The anatomy of a DQG certificate for singlet H₂PB, (10e, 10o)

The model geometry, chosen for the singlet, is Cs, with these bond lengths in Å: B–P 1.95; each P–H 1.44. Angles: H1–P–H2 93°, H1–P–B 84°. H is the Coulomb Hamiltonian of 10 electrons in the 10 natural orbitals of a ¹A′ CASSCF/cc-pVDZ solution, with 6 inner orbitals (5 a′, 1 a″) kept full. This finite model is defined by its integrals in double precision, and its lower bounds say nothing about the continuum.

Orbitals (Cs labels; main atomic weights):
1 (a′): σ(B–P, P–H); P 3s 67%, H 1s 13%
2 (a′): σ(B–P, P–H); P 3p 70%, B 2p 10%
3 (a′): σ(B–P); P 3p 52%, H 1s 23%
4 (a″): σ(P–H); H 1s 51%, P 3p 44%
5 (a′): on B; B 2s 71%, B 2p 27%
6 (a″), 7 (a′): B 2p
8 (a′): σ*(B–P); P 3p 46%, B 2p 24%
9 (a″): σ*(P–H); P 3p 54%, H 1s 44%
10 (a′): σ*(B–P, P–H); H 1s 29%, P 3p 25%, P 3s 20%

The determinant Φ with occupations |2222200000⟩ lies at −366.4546 hartree. E is H's lowest singlet eigenvalue, in millihartree (mEh) from there, and −E will be called the correlation energy. Which spin and symmetry blocks of the D, Q and G conditions carry the lower bound, and which squares hold its slack?

Energy bounds are rounded outwards (lower ones down, upper ones up). The gaps and percentages that follow come from the printed numbers, except the channels' shares in Φ and Ψ, which are rounded to add up to 100%.

⟨H⟩ is linear in the one- and two-electron density matrices (the moments), so its minimum under conditions that every state obeys is a lower bound, here certified in interval arithmetic. The minimizing moments are called the optimum. With annihilators a, occupations n = a†a and their total N, ⟨B†B⟩ ≥ 0 for any linear combination B of monomials aa (D), a†a† (Q) or a†a (G). The moments are spin-invariant, and obey the sum rules ⟨X(N − 10)⟩ = ⟨XS_z⟩ = 0 for X = 1 or a†a. So the 10 electrons form 15 singlet and 30 triplet pairs, as do the 10 holes. The singlet operators are P(p,q) = (a_p↑a_q↓ + a_q↑a_p↓)/√2, P(p,p) = a_p↑a_p↓ and C(p,q) = (a†_p↑a_q↑ + a†_p↓a_q↓)/√2, and the triplets are represented by R(p,q) = a_p↑a_q↑ and M(p,q) = a†_p↑a_q↓. Each condition thus splits into a singlet and a triplet channel, which are matrices with a row for each operator.

Full CI (9,800 ¹A′ functions) gives a state Ψ with the leading weights |2222200000⟩ 0.883, |2222020000⟩ 0.034, |2222002000⟩ 0.028, |2220200020⟩ 0.0045, |2202200200⟩ 0.0038, |2211200110⟩ 0.0034 and occupations 1.992, 1.970, 1.968, 1.967, 1.861, 0.078, 0.072, 0.040, 0.033, 0.018. Ψ proves E ≤ −95.6 and is numerically exact, so a lower bound's gap to that is its own slack. DQG gives E ≥ −123.2 in 2.2 s, a gap of 27.6 mEh, or 29% of the correlation energy.

The multipliers found write H − L = Σ w B†B, with L the bound and w ≥ 0 in mEh, up to the sum rules and the spin average. So in Φ the squares add up to −L = 123.2 mEh. These are the largest, with the leading terms of each normalized B (all such details are uncertified).
block | terms of B that annihilate Φ | its other terms | w | ⟨B†B⟩ in Φ | product
Q singlet A′ | 0.82 P†(5,5) − 0.25 P†(3,5) + 0.22 P†(2,5) + … | 0.18 P†(6,6) + 0.17 P†(7,7) + 0.04 P†(7,8) + 0.03 P†(8,10) + … | 338 | 0.063 | 21.3
G singlet A′ | 0.37 C(6,6) + 0.34 C(7,7) − 0.29 C(3,8) + … | 0.39 C(5,5) − 0.18 C(4,4) − 0.09 C(1,1) − 0.08 C(2,2) − 0.06 C(8,3) + … | 1063 | 0.014 | 14.9
G singlet A′ | 0.62 C(4,9) + 0.32 C(3,8) − 0.31 C(2,10) + … | −0.15 C(4,4) + 0.10 C(9,4) + 0.07 C(2,2) + 0.06 C(8,3) + 0.06 C(1,1) + … | 554 | 0.021 | 11.6
Q singlet A′ | 0.67 P†(1,1) − 0.44 P†(1,2) + 0.39 P†(2,2) + … | 0.10 P†(9,9) + 0.10 P†(8,8) + 0.04 P†(10,10) + 0.03 P†(7,7) − 0.02 P†(7,8) + … | 398 | 0.022 | 8.76
That is 46% of the sum.

In Ψ they add up to the gap, and the bound would be exact if every B annihilated Ψ. These are the largest there.
block | terms of B that annihilate Φ | its other terms | w | ⟨B†B⟩ in Ψ | product
G singlet A′ | 0.37 C(6,6) + 0.34 C(7,7) − 0.29 C(3,8) + … | 0.39 C(5,5) − 0.18 C(4,4) − 0.09 C(1,1) − 0.08 C(2,2) − 0.06 C(8,3) + … | 1063 | 0.0027 | 2.87
Q singlet A′ | 0.82 P†(5,5) − 0.25 P†(3,5) + 0.22 P†(2,5) + … | 0.18 P†(6,6) + 0.17 P†(7,7) + 0.04 P†(7,8) + 0.03 P†(8,10) + … | 338 | 0.0050 | 1.69
G singlet A′ | 0.46 C(2,8) − 0.41 C(3,10) − 0.39 C(3,8) + … | −0.25 C(5,5) + 0.12 C(1,1) + 0.07 C(4,4) − 0.06 C(7,2) + 0.06 C(3,3) + … | 300 | 0.0039 | 1.17
Q singlet A′ | 0.67 P†(1,1) − 0.44 P†(1,2) + 0.39 P†(2,2) + … | 0.10 P†(9,9) + 0.10 P†(8,8) + 0.04 P†(10,10) + 0.03 P†(7,7) − 0.02 P†(7,8) + … | 398 | 0.0025 | 0.995
That is 24% of the sum.

Each channel's share of those two sums, over all its squares before rounding, and the bound without it:
channel | rows | in Φ | in Ψ | E ≥ without it | factor on the gap
D singlet | 55 | 14% | 6% | −128.6 | ×1.20
D triplet | 45 | < 1% | 3% | −123.4 | ×1.01
Q singlet | 55 | 32% | 21% | −135.9 | ×1.46
Q triplet | 45 | < 1% | 5% | −123.6 | ×1.01
G singlet | 100 | 44% | 48% | −1098 | ×36.3
G triplet | 100 | 10% | 17% | −140.7 | ×1.63

Without the G singlet, the optimum violates G, for example on orbitals 1, 2 [σ(B–P, P–H)], 5 [on B] and 10 [σ*(B–P, P–H)]. Take B₁ = a†₁₀↑a₅↑, B₂ = a†₁↑a₅↑ and B₃ = a†₂↑a₅↑.
rounded mean of | Ψ | optimum
B₁†B₁ = n₅↑(1−n₁₀↑) = n₅↑ − n₅↑n₁₀↑ | 0.922 | 0.260
B₂†B₂ = (1−n₁↑)n₅↑ = n₅↑ − n₁↑n₅↑ | 0.004 | 0.184
B₃†B₃ = (1−n₂↑)n₅↑ = n₅↑ − n₂↑n₅↑ | 0.014 | 0.182
B₁†B₂ = −n₅↑a†₁↑a₁₀↑ | 0.000 | 0.158
B₁†B₃ = −n₅↑a†₂↑a₁₀↑ | 0.000 | 0.174
B₂†B₃ = −n₅↑a†₂↑a₁↑ | 0.000 | −0.108
For B = B₁ − B₂ − B₃, the last column gives ⟨B†B⟩ = 0.260 + 0.184 + 0.182 − 2×0.158 − 2×0.174 − 2×0.108 = −0.254, against 0.940 in Ψ.

Without the G triplet, the optimum violates G, for example on orbital 5 [on B]. For B = a†₅↑a₅↓, B†B = (1−n₅↑)n₅↓ = n₅↓ − n₅↑n₅↓ has the mean 0.002 in Ψ, but −0.015 in that optimum.

Without the Q singlet, the optimum violates Q, for example on orbitals 2 [σ(B–P, P–H)], 3 [σ(B–P)] and 8 [σ*(B–P)]. Take B₁ = a†₈↑a†₈↓, B₂ = a†₃↑a†₃↓ and B₃ = a†₂↑a†₂↓.
rounded mean of | Ψ | optimum
B₁†B₁ = (1−n₈↑)(1−n₈↓) = 1 − n₈↑ − n₈↓ + n₈↑n₈↓ | 0.970 | 0.962
B₂†B₂ = (1−n₃↑)(1−n₃↓) = 1 − n₃↑ − n₃↓ + n₃↑n₃↓ | 0.007 | 0.010
B₃†B₃ = (1−n₂↑)(1−n₂↓) = 1 − n₂↑ − n₂↓ + n₂↑n₂↓ | 0.007 | 0.007
B₁†B₂ = a₈↓a₈↑a†₃↑a†₃↓ = a†₃↑a†₃↓a₈↓a₈↑ | −0.064 | −0.104
B₁†B₃ = a₈↓a₈↑a†₂↑a†₂↓ = a†₂↑a†₂↓a₈↓a₈↑ | −0.050 | −0.071
B₂†B₃ = a₃↓a₃↑a†₂↑a†₂↓ = a†₂↑a†₂↓a₃↓a₃↑ | 0.005 | −0.005
For B = B₁ + 4B₂ + 3B₃, the last column gives ⟨B†B⟩ = 0.962 + 16×0.010 + 9×0.007 − 8×0.104 − 6×0.071 − 24×0.005 = −0.193, against 0.453 in Ψ.

Without the D singlet, the optimum violates D, for example on orbitals 5 [on B] and 6, 7 [B 2p]. Take B₁ = a₅↓a₅↑, B₂ = a₆↓a₆↑ and B₃ = a₇↓a₇↑.
rounded mean of | Ψ | optimum
B₁†B₁ = n₅↑n₅↓ | 0.929 | 0.903
B₂†B₂ = n₆↑n₆↓ | 0.036 | 0.030
B₃†B₃ = n₇↑n₇↓ | 0.030 | 0.018
B₁†B₂ = a†₅↑a†₅↓a₆↓a₆↑ | −0.182 | −0.197
B₁†B₃ = a†₅↑a†₅↓a₇↓a₇↑ | −0.164 | −0.181
B₂†B₃ = a†₆↑a†₆↓a₇↓a₇↑ | 0.033 | −0.018
For B = B₁ + 2B₂ + 2B₃, the last column gives ⟨B†B⟩ = 0.903 + 4×0.030 + 4×0.018 − 4×0.197 − 4×0.181 − 8×0.018 = −0.561, against 0.073 in Ψ.

Dropping a single symmetry block of G gives these lower bounds, and factors on the gap.
symmetry | rows | singlet | triplet
A′ | 58 | −1029 (×33.8) | −138.8 (×1.57)
A″ | 42 | −157.0 (×2.22) | −125.8 (×1.09)